Pair binding on a six-site cluster with nine bonds in the repulsive Hubbard model, over a range of U

The six sites have one orbital each, and the nine bonds are 1–2–3–4–5, 1–4, 2–4, 2–5, 2–6 and 4–6. The Hamiltonian is H = −t Σ hᵢⱼ + U Σ nᵢ↑nᵢ↓, where hᵢⱼ = Σσ (c†ᵢσ cⱼσ + h.c.) hops along a bond. Here t = 1, so energies are in units of t.

E(N) is the lowest energy of this finite model with N electrons, and Δ = E(8) + E(6) − 2E(7) is negative when a pair binds. What is its sign throughout 1 ≤ U ≤ 2?

Lower bounds are rounded down, intervals where Δ's sign is proved are rounded inwards, and those that contain a change of sign outwards. Percentages come from the printed intervals.

The one-electron levels are −3.372, 0 (three times), 1 and 2.372, so seven free electrons leave an open shell, with five in the three orbitals at 0. Values on a grid prove nothing in between, but each E is a minimum of functions linear in U, and so is concave. It therefore lies above the chord through any two lower bounds, between their points, and below the straight line ⟨H(U)⟩ of any one trial state, whose slope is that state's number of doubly occupied sites. The lower bounds below come from verified Cholesky factorizations (the numbers of multiplets are 400 for N = 6, 300 for N = 7 and 225 for N = 8; 0.5 s in all), and the lines from the lowest state at each point, rounded upwards.

U | E(6) ≥ | line above E(6) | E(7) ≥ | line above E(7) | E(8) ≥ | line above E(8)
1 | −5.4767 | −6.641 + 1.1644U | −4.5874 | −6.6692 + 2.0819U | −3.7140 | −6.6895 + 2.9757U
1.5 | −4.9189 | −6.5194 + 1.0671U | −3.5659 | −6.5713 + 2.0037U | −2.2405 | −6.6174 + 2.9181U
1.7 | −4.7094 | −6.4577 + 1.0286U | −3.1716 | −5.5282 + 1.3864U | −1.6593 | −6.5794 + 2.8943U
1.73 | −4.6786 | −6.4478 + 1.0228U | −3.1300 | −5.5221 + 1.3828U | −1.5725 | −6.5732 + 2.8907U
2 | −4.4095 | −6.3504 + 0.9706U | −2.7609 | −5.4646 + 1.3519U | −0.9456 | −5.5503 + 2.3024U

The lines above the mean of E(6) and E(8) from U = 1 and 1.5 meet at U ≈ 1.25048, at a height of −4.0767. The rival chord, under E(7), is at −4.0757 there and clears both ends too, so Δ < 0 on that whole interval. Between U = 1.7 and 1.73, the chord under E(7) minus the line −6.51855 + 1.96145U above the mean of E(6) and E(8) goes from 0.012485 to −0.0047585, which gives Δ < 0 from 1.7 up to 1.721. Between U = 1.73 and 1.7, the chord under the mean of E(6) and E(8) minus the line −5.5221 + 1.3828U above E(7) goes from 0.004306 to −0.01301, which gives Δ > 0 from 1.73 down to 1.72254. The points were chosen one at a time, each near the middle of a long stretch that was still open. Using every interval's chords and the lines from its two ends, they decide this much:

point added | proved | share of the range left open
1 and 2 | Δ < 0 on (1, 1.03); Δ > 0 on (1.86, 2) | 83%
1.5 | Δ < 0 on (1, 1.53); Δ > 0 on (1.82, 2) | 29%
1.7 | Δ < 0 on (1, 1.721); Δ > 0 on (1.744, 2) | 2.3%
1.73 | Δ < 0 on (1, 1.72179); Δ > 0 on (1.72254, 2) | 0.075%

Δ changes sign somewhere in 1.72179 ≤ U ≤ 1.72254. Repulsion alone thus binds a pair here: at U = 1.5, two copies of the cluster gain at least 0.0272 (in units of t) by holding 6 and 8 electrons instead of 7 each.